Using the spin of an open shell in a 2-RDM bound: 7 electrons in 6 orbitals of the radical C=C([O])O

The radical C₂H₃O₂ (SMILES C=C([O])O, with its heavy atoms numbered from the left). Bond lengths in Å: C2–O3 1.22; C1–H6 1.07. We keep 7 electrons in 6 localized ROHF/6-31G orbitals of the doublet, and freeze the other 24. Filled in the mean field: 1 = σ(C1–H6), 2 = p(O4), 3 = π(C2–O3). Half filled: 4 = p(C1). Empty: 5 = π*(C2–O3), 6 = σ*(C1–H6).

H = Σ h_pq E_pq + ½ Σ (pq|rs)(E_pq E_rs − δ_qr E_ps), where E_pq = a_p†a_q + b_p†b_q, and a and b annihilate up and down electrons. Our bounds are for this finite model, defined by these rounded integrals, with h_pq = h_qp, (pq|rs) = (qp|rs) = (rs|pq) and all others zero. Repulsion integrals under 4 were replaced by their mean field. All energies are in millihartree.
h11 = −2713, h22 = −2484, h33 = −2332, h44 = −2271, h55 = −2074, h66 = −1774, h16 = −174, h23 = −94, h24 = −10, h25 = −3, h34 = −83, h35 = −108, h45 = −6
(11|11) = 698, (11|22) = 217, (11|33) = 207, (11|44) = 455, (11|55) = 276, (11|66) = 646, (22|22) = 718, (22|33) = 270, (22|44) = 230, (22|55) = 349, (22|66) = 211, (33|33) = 576, (33|44) = 281, (33|55) = 480, (33|66) = 207, (44|44) = 503, (44|55) = 337, (44|66) = 441, (55|55) = 518, (55|66) = 272, (66|66) = 650
(14|14) = 39, (15|15) = 7, (16|16) = 158, (23|23) = 9, (24|24) = 8, (25|25) = 45, (34|34) = 36, (35|35) = 128, (45|45) = 56, (46|46) = 23, (56|56) = 5
(11|16) = 7, (11|23) = 11, (11|24) = 11, (11|25) = 5, (11|34) = 47, (11|35) = 24, (11|45) = −87, (22|16) = 11, (22|24) = −51, (22|25) = −104, (22|34) = 10, (22|35) = 55, (22|45) = 37, (33|16) = 30, (33|23) = −15, (33|24) = 18, (33|25) = 56, (33|34) = −70, (33|35) = −75, (33|45) = 81, (44|16) = 99, (44|23) = 10, (44|24) = 16, (44|25) = 16, (44|34) = 44, (44|35) = 16, (44|45) = −78, (55|16) = 46, (55|23) = 12, (55|24) = 11, (55|25) = 44, (55|34) = −11, (55|35) = 39, (55|45) = 50, (66|16) = −18, (66|23) = 10, (66|24) = 11, (66|25) = 6, (66|34) = 45, (66|35) = 22, (66|45) = −83
(13|14) = 4, (14|15) = −16, (14|46) = 26, (14|56) = −11, (15|46) = −11, (15|56) = 5, (16|24) = 5, (16|25) = 5, (16|34) = 13, (16|45) = −27, (23|25) = 6, (23|34) = 14, (23|35) = 31, (23|45) = −5, (24|25) = 17, (24|35) = −5, (25|34) = −6, (25|45) = 8, (34|35) = 54, (34|45) = −29, (35|45) = −13, (46|56) = −10

How cheaply can we narrow the window on the energy E of the lowest doublet, and how much comes from its spin alone? The variational 2-RDM (two-electron reduced density matrix) lower bound, or bootstrap, is a semidefinite program. Its unknowns are the one- and two-body moments (expectation values), and it minimizes ⟨H⟩ under conditions that the true state meets. The moments that it finds, the minimizer, need not be those of any state. They can be taken real, and averaged over spin rotations and the changes of orbitals' signs that leave H unchanged. For an open shell, averaging over rotations makes the program smaller but the bound weaker. We start with the sum rules ⟨N⟩ = 7, ⟨E_pq N⟩ = 7⟨E_pq⟩ and ⟨S²⟩ = ¾, and with ⟨O†O⟩ ≥ 0 for every O that removes two electrons (the P condition), adds two (Q) or moves one (G). Our plan from the start is to take the state with Sz = S in place of the average over rotations. In the first step we compare that with some cheap conditions, and then we set a target for the gap. At each later step we try further conditions, going on to larger ones, up to a limit, if none gains much. We shortlist them by their results, and from that list keep the cheapest that meets the target, or else the cheapest that gains at least two thirds as much as the best.

For orbital 1, say, α1 = a1†a1, β1 = b1†b1, α1′ = 1 − α1, n1 = E11, m1 = 2 − n1, S1 is its spin, and s1 and d1 project on single and double occupation. A configuration lists the number of electrons in each orbital. The upper bound comes from a trial state, here the lowest doublet eigenvector, at −10773.497. Its main configurations, with their weights rounded down, are 222100 94.7%, 220120 1.7%, 221110 1.1%, 022102 0.72%, 220210 0.53%, 221200 0.49%. Numbers are computed in floating point unless they are called proved. Proved bounds are rounded outwards. Unproved energies and gains can be off by 1 in their last digit, as we round them so that they add up. Working uses the printed numbers, an expectation value given without working uses the unrounded moments, and a 0 may be a small number rounded.

Step 1. P, Q and G give −10778.645, which leaves a gap of 5.148. We show a few of the moments, rounded, in units of 10⁻⁴. We mostly pick ones that differ a lot from the trial state's, or that a test below depends on.
moment | meaning | trial state | minimizer
d5 | π*(C2–O3) doubly occupied | 192 | 262
m1m3 | holes in σ(C1–H6) times holes in π(C2–O3) | 13 | 322
m3n6 | holes in π(C2–O3) times electrons in σ*(C1–H6) | 13 | 318
S3·S4 | spin correlation of π(C2–O3) and p(C1) | −12 | 43
S3·S6 | spin correlation of π(C2–O3) and σ*(C1–H6) | 0 | 13
S4·S5 | spin correlation of p(C1) and π*(C2–O3) | −88 | −106
E53² | a pair from π(C2–O3) to π*(C2–O3) | −2629 | −2786
Against the trial state, the minimizer changes the terms of H that move no electrons by +6.43. Among the others, it saves most on moving a pair from π(C2–O3) to π*(C2–O3) (−2.02), then an electron from σ(C1–H6) to σ*(C1–H6) (−2.00), then a pair from σ(C1–H6) to σ*(C1–H6) (−1.71).

In this step we search separately for inequalities that involve the total spin, and reserve up to two numbered tests for them, even if other kinds of test promise more. To find the other numbered tests, we scan thousands of simple inequalities and equations at the minimizer, and pick a few that it breaks, favouring short ones with a large estimated gain. For contrast, we sometimes add one that it meets.

(1) While π(C2–O3) holds one electron, the other orbitals have spin 0 or 1, to make ½ in all. Then S3·S = ½(S² + S3² − (S − S3)²) is ¾ or −¼. So S3·S ≤ ¾ s3.
⟨S3·S⟩ = ⟨¾ s3 + S1·S3 + S2·S3 + S3·S4 + S3·S5 + S3·S6⟩ = ¾(160) + 1 + (−5) + 43 + 6 + 13 = 178
⟨¾ s3 − S3·S⟩ = ¾(160) − 178 = −58, which is impossible. The trial state gives 5.5.

(2) Let T = S2 + S3, the spin of p(O4) and π(C2–O3), and R = S − T. They must couple to spin ½, so T·S = ½(S² + T² − R²) is 0 if T² = 0, and otherwise has these ranges: T² = ¾, −¼ to ¾; T² = 2, −½ to 1. So T² − T·S ≥ 0.
⟨T·R⟩ = ⟨S1·S2 + S2·S4 + S2·S5 + S2·S6 + S1·S3 + S3·S4 + S3·S5 + S3·S6⟩ = 0 + 4 + 0 + 0 + 1 + 43 + 6 + 13 = 67
With T·S = T² + T·R, ⟨T² − T·S⟩ = ⟨−T·R⟩ = −67, which is impossible. The trial state gives 2.

(3) W = 3 S4·S5 − S1·S5 vanishes unless π*(C2–O3) has an unpaired electron. If only orbital 4 has one too, W ≥ −9/4, and if only 1 has, W ≥ −¼. If both have, W is ½ in the quartet and −½ ± ½√13 in the doublets. So, rounding down, W ≥ −(19/8) s5.
⟨(19/8) s5 + 3 S4·S5 − S1·S5⟩ = (19/8)(68) + 3(−106) − 2 = −158.5, which is impossible. The trial state gives 176.

Erdahl's T2 condition is ⟨O†O + OO†⟩ ≥ 0 for any sum O of products of a creator followed by two annihilators. The three-body terms cancel. Braces limit O to some orbitals. Three sets in braces give the orbitals for each of O's three factors. Doublet or quartet limits O to that spin. We can ask that a few orbitals have a positive reduced density matrix, with only the electron numbers and spins that the other orbitals can complete. Its higher moments are new unknowns, shared with any other condition on those orbitals.
A condition's cost is its number of Lagrange multipliers: one for an equation or inequality, and r(r + 1)/2 for each spin block with r rows, which makes 2034 for P, Q and G. Its least eigenvalue is that of its matrix at the current minimizer, in the moments' units, with a row for each distinct product of operators. Its gain is the rise in the bound when we add it and solve again. A density matrix has a row for each allowed state. Higher moments are chosen to make the least eigenvalue as large as possible, even where kept conditions share them.
Instead of averaging over rotations, we can take the member |ψ⟩ of the multiplet with Sz = S. Its up and down moments are then separate unknowns, the sum rules say that N↑ − 4, N↓ − 3 and S₊ = Σ a_p†b_p annihilate it, and each block has one change in Sz instead of one spin.
To search for good orbitals for a type of condition, we estimate the gains of many choices, solve with up to three of the most promising, and list the best. Other candidates may just take the orbitals of a numbered test. In all we solve with 15 conditions, and list 10.
condition | cost | least eigenvalue | gain
(1) alone | 1 | – | 0.190
(2) alone | 1 | – | 0.219
(1) for every choice of orbitals | 6 | – | 0.246
density matrix of {1,4,5} | 104 | −3.9 | 0.650
(3) for every choice of orbitals | 120 | – | 0.149
quartet T2 on {1,4,5}†{1,5,6}{4,5,6} | 171 | −40 | 0.919
quartet T2 on {1,4,5,6} | 300 | −44 | 1.450
T2 on {1,4,6}†{1,6}{1,4,5,6} | 786 | −67 | 2.274
density matrix of {1,4,5,6} | 846 | −2.3 | 3.789
P, Q and G for Sz = S | 5772 | – | 3.933
Taking Sz = S gains most in this table, but we put a low cap on the others' cost. Adding all of T1 instead, as defined below, would gain 4.255 at a cost of 2695. As planned, we take Sz = S from now on, and the gap falls to 1.215. We set a target of 0.1.

Step 2. The unit is now 10⁻⁵.
moment | meaning | trial state | minimizer
m1n6 | holes in σ(C1–H6) times electrons in σ*(C1–H6) | 3314 | 3572
n5n6 | electrons in π*(C2–O3) times electrons in σ*(C1–H6) | 157 | 993
α3 − β3 | spin density of π(C2–O3) | 1674 | 1938
α4 − β4 | spin density of p(C1) | 97213 | 96928
E53 | an electron from π(C2–O3) to π*(C2–O3) | 4663 | 4595

(4) An orbital that is empty or doubly occupied acts as a spin ½ (Anderson's pseudospin), which adding a pair flips. W = ¼[(n1 − 1)(n4 − 1) − (E14² + E41²)] is a product of the pseudospins of σ(C1–H6) and p(C1). It is ¼ or −¾ if neither is singly occupied, and otherwise 0. So W ≤ ¼(1 − s4).
⟨¼(1 − s4) − W⟩ = ⟨½ − ¼ α1′ − ¼ β1′ − ½ α4 − ½ β4 + ¼ α1′α4 + ¼ β1′α4 + ¼ α1′β4 + ¼ β1′β4 + ½ α4β4 + a4†b4†b1a1⟩ = 50000 − ¼(886) − ¼(1001) − ½(99050) − ½(2122) + ¼(658) + ¼(721) + ¼(273) + ¼(308) + ½(1192) + (−7) = 21.25, so it holds. The trial state gives 44.

(5) X = α6 + β6 − β1′ takes integer values, so X(X − 1) ≥ 0.
⟨½X(X − 1)⟩ = ⟨β1′ − β1′α6 − β1′β6 + α6β6⟩ = 1001 − 939 − 914 + 838 = −14, which is impossible. The trial state gives 12.7. Mixing in 14/26.7 ≈ 52% of the trial state would repair it, so alone it can close at most that much of the gap.

(6) In a doublet, the spins of σ(C1–H6) and σ*(C1–H6) are correlated equally along every axis, since 3 S1z S6z − S1·S6 has spin 2, which can't couple ½ to ½.
⟨3 S1z S6z − S1·S6⟩ = ⟨−½ α1′α6 + ½ β1′α6 + ½ α1′β6 + a1†b6†b1a6 − ½ β1′β6⟩ = −½(884) + ½(939) + ½(834) + (−19) − ½(914) = −31.5, which is impossible.

T1 is like T2, but for products of three annihilators. Spin-resolved P, Q and G count only the part of O|ψ⟩ whose spin equals its Sz = M ≥ 0. With O′ = [S₊, O] and O″ = [S₊, O′], its squared norm is ⟨O†O⟩ − ⟨O′†O′⟩/(2M + 2) + ⟨O″†O″⟩/(2(2M + 2)(2M + 3)). The quadrupole sum rules say that all two-body operators of spin 2 have zero expectation in a doublet.
We solve with 17 conditions, and list 12. From a long list like this one we also drop some at random, but never the best of all.
condition | cost | least eigenvalue | gain
(5) alone | 1 | – | 0.013
density matrix of {1,6} | 26 | – | 0.016
density matrix of {1,4} | 26 | – | 0.003
T2 on {4,6} | 116 | −7.1 | 0.000
quadrupole sum rules | 120 | – | 0.210
T1 on {1,4}{1,5,6}{4,5,6} | 526 | −225 | 0.703
T1 on {1,4,5,6} | 620 | −227 | 0.742
density matrices of {1,3,6}, {1,4,6} and {1,5,6} | 654 | – | 0.399
T2 on {1,6}†{1,6}{4,5} | 672 | −190 | 0.523
spin-resolved Q | 786 | −92 | 0.044
spin-resolved P | 786 | −143 | 0.034
spin-resolved G | 3294 | −249 | 0.436
We keep T1 on {1,4}{1,5,6}{4,5,6}, and the gap falls to 0.512.

Step 3.
moment | meaning | trial state | minimizer
m1m3 | holes in σ(C1–H6) times holes in π(C2–O3) | 134 | 1765
m3n6 | holes in π(C2–O3) times electrons in σ*(C1–H6) | 133 | 1721
α4 − β4 | spin density of p(C1) | 97213 | 97144
α6 − β6 | spin density of σ*(C1–H6) | 76 | 101
E51E64 | electrons from σ(C1–H6) to π*(C2–O3) and from p(C1) to σ*(C1–H6) | 336 | 896

(7) In a doublet, the spins of p(C1) and π*(C2–O3) are correlated equally along every axis, since S4·S5 − 3 S4z S5z has spin 2, which can't couple ½ to ½.
⟨S4·S5 − 3 S4z S5z⟩ = ⟨−½ α4α5 + ½ β4α5 + ½ α4β5 − a4†b5†b4a5 − ½ β4β5⟩ = −½(2490) + ½(1357) + ½(2348) − 594 − ½(102) = −37.5, which is impossible.

A triangle inequality says that the probabilities of an occupation pattern on three spin orbitals and of its opposite have a nonnegative sum.
We solve with 15 conditions, and list 11.
condition | cost | least eigenvalue | gain
T1 on {3,4,5} | 92 | −55 | 0.033
T2 on {1,2} | 116 | 32 | 0.000
quadrupole sum rules | 120 | – | 0.073
T1 on {4}{3,5}{2,4,5} | 168 | −50 | 0.041
T2 on {3,4,5}†{1,6}{1,6} | 252 | −108 | 0.059
T1 on {1,4,5,6} | 620 | −21 | 0.039
density matrices of {1,4,5}, {2,3,5} and {3,4,5} | 654 | – | 0.207
spin-resolved Q | 786 | −16 | 0.012
spin-resolved P | 786 | −21 | 0.022
all triangle inequalities | 880 | −22 | 0.005
spin-resolved G | 3294 | −108 | 0.140
The last addition has cut the gain of T1 on {1,4,5,6} from 0.742 to 0.039. We keep the density matrices of {1,4,5}, {2,3,5} and {3,4,5}, and the gap falls to 0.305.

Step 4. The unit is now 10⁻⁴.
moment | meaning | trial state | minimizer
m1m3 | holes in σ(C1–H6) times holes in π(C2–O3) | 13 | 168
m3n6 | holes in π(C2–O3) times electrons in σ*(C1–H6) | 13 | 171
α4 − β4 | spin density of p(C1) | 9721 | 9716
α5 − β5 | spin density of π*(C2–O3) | 80 | 82
E51E64 | electrons from σ(C1–H6) to π*(C2–O3) and from p(C1) to σ*(C1–H6) | 34 | 76
Against the trial state, the minimizer changes the terms of H that move no electrons by +0.57. Among the others, it saves most on moving two electrons from σ(C1–H6) and p(C1) to π*(C2–O3) and σ*(C1–H6) (−0.15), then an electron from π(C2–O3) to π*(C2–O3) (−0.09), then an electron from σ(C1–H6) to σ*(C1–H6) (−0.09).

We solve with 17 conditions, and list 11.
condition | cost | least eigenvalue | gain
quadrupole sum rules | 120 | – | 0.020
T1 on {1}{1,6}{3,4,5} | 168 | −9.5 | 0.026
density matrix of {1,5,6} | 218 | – | 0.042
T2 on {3,4,5}†{1,6}{1,6} | 252 | −8.8 | 0.012
density matrices of {1,3,6} and {1,5,6} | 436 | – | 0.044
T1 on {2,3,4,5} | 620 | −2.3 | 0.040
spin-resolved Q | 786 | −2.2 | 0.005
spin-resolved P | 786 | −1.5 | 0.002
T2 on {1,4,5,6}†{6}{1,4,5,6} | 1796 | −1.9 | 0.034
T1 on {1,6}{1,4,6}{2,3,4,5,6} | 1916 | −11 | 0.087
spin-resolved G | 3294 | −4.4 | 0.039
We keep T1 on {1,6}{1,4,6}{2,3,4,5,6}, and the gap falls to 0.218.

Step 5. The unit is now 10⁻⁵.
moment | meaning | trial state | minimizer
m1m3 | holes in σ(C1–H6) times holes in π(C2–O3) | 134 | 685
m3n6 | holes in π(C2–O3) times electrons in σ*(C1–H6) | 133 | 695
α3 − β3 | spin density of π(C2–O3) | 1674 | 1689
α4 − β4 | spin density of p(C1) | 97213 | 97182
E51E64 | electrons from σ(C1–H6) to π*(C2–O3) and from p(C1) to σ*(C1–H6) | 336 | 573

(8) In a doublet, the spins of π(C2–O3) and σ*(C1–H6) are correlated equally along every axis, since S3·S6 − 3 S3z S6z has spin 2, which can't couple ½ to ½.
⟨S3·S6 − 3 S3z S6z⟩ = ⟨½ α3′α6 − ½ β3′α6 − ½ α3′β6 − a3†b6†b3a6 + ½ β3′β6⟩ = ½(141) − ½(208) − ½(142) − 1 + ½(203) = −4, which is impossible.

T2′ extends T2 by letting each of its two squares add its own single annihilators, on any of the same orbitals, to O.
We solve with 19 conditions, and list 12.
condition | cost | least eigenvalue | gain
quadrupole sum rules | 120 | – | 0.015
T1 on {5,6}{1,4,5}{1,4,6} | 526 | −2.8 | 0.003
T1 on {2,3,4,5} | 620 | −15 | 0.023
density matrices of {1,5,6}, {2,3,4} and {2,4,5} | 654 | – | 0.051
spin-resolved Q | 786 | −3.9 | 0.002
spin-resolved P | 786 | −1.6 | 0.001
T1 on {1,2,3,4,5} | 2660 | −18 | 0.057
spin-resolved G | 3294 | −23 | 0.024
T1 on {4,5}{1,2,3,4}{1,3,4,5,6} | 4054 | −19 | 0.051
T2 on {2,3,4,5} | 8432 | −22 | 0.040
all of T1 | 8610 | −27 | 0.115
T2′ on {2,3,4,5} | 9912 | −26 | 0.054
We keep all of T1, and the gap falls to 0.103.

Step 6.
moment | meaning | trial state | minimizer
m1m2 | holes in σ(C1–H6) times holes in p(O4) | 11 | 121
m2n6 | holes in p(O4) times electrons in σ*(C1–H6) | 11 | 120
α3 − β3 | spin density of π(C2–O3) | 1674 | 1690
α4 − β4 | spin density of p(C1) | 97213 | 97193
E61² | a pair from σ(C1–H6) to σ*(C1–H6) | −17373 | −17409

(9) In a doublet, the spins of p(O4) and σ*(C1–H6) are correlated equally along every axis, since 3 S2z S6z − S2·S6 has spin 2, which can't couple ½ to ½.
⟨3 S2z S6z − S2·S6⟩ = ⟨−½ α2′α6 + ½ β2′α6 + ½ α2′β6 + a2†b6†b2a6 − ½ β2′β6⟩ = −½(25) + ½(39) + ½(17) + (−4) − ½(38) = −7.5, which is impossible.

We solve with 9 conditions, and list 8.
condition | cost | least eigenvalue | gain
quadrupole sum rules | 120 | – | 0.013
density matrix of {2,3,4} | 218 | – | 0.015
spin-resolved P | 786 | −0.11 | 0.000
spin-resolved Q | 786 | −2.4 | 0.002
all triangle inequalities | 880 | 2.2 | 0.000
T1 on {1,2,3,4,5} | 2660 | 0 | 0.000
spin-resolved G | 3294 | −8.5 | 0.012
T2 on {2,3,4,5} | 8432 | −10 | 0.018
We keep the quadrupole sum rules, and the gap falls to 0.090.

That meets the target. All three spin-resolved conditions and the quadrupole sum rules, in place of our additions, would leave 0.630. Leaving out each addition in turn would lose 0.000, 0.012, 0.000, 0.113 and 0.013. So T1 on {1,6}{1,4,6}{2,3,4,5,6}, the costliest that the target can spare, could now be dropped, which would save 1916 and leave a gap of 0.090. For comparison, P, Q and G for Sz = S would leave 0.125 with all of T1 at a cost of 8610, or 0.004 with all of T2′ at a cost of 109632.

For the conditions that we kept, the Lagrange multipliers write H as a constant plus terms with nonnegative expectation values (a sum-of-squares certificate, too long to print). Rounding them and the trial state, checking in exact arithmetic and rounding the result outwards proves −10773.587 ≤ E ≤ −10773.496.
Evaluating the certificate in the trial state shows where the remaining gap is, rounded so as to add up: 0.001 in P, 0.005 in Q, 0.039 in G, 0.014 in the density matrices of {1,4,5}, {2,3,5} and {3,4,5} and 0.031 in all of T1. The other conditions have under 0.001 each.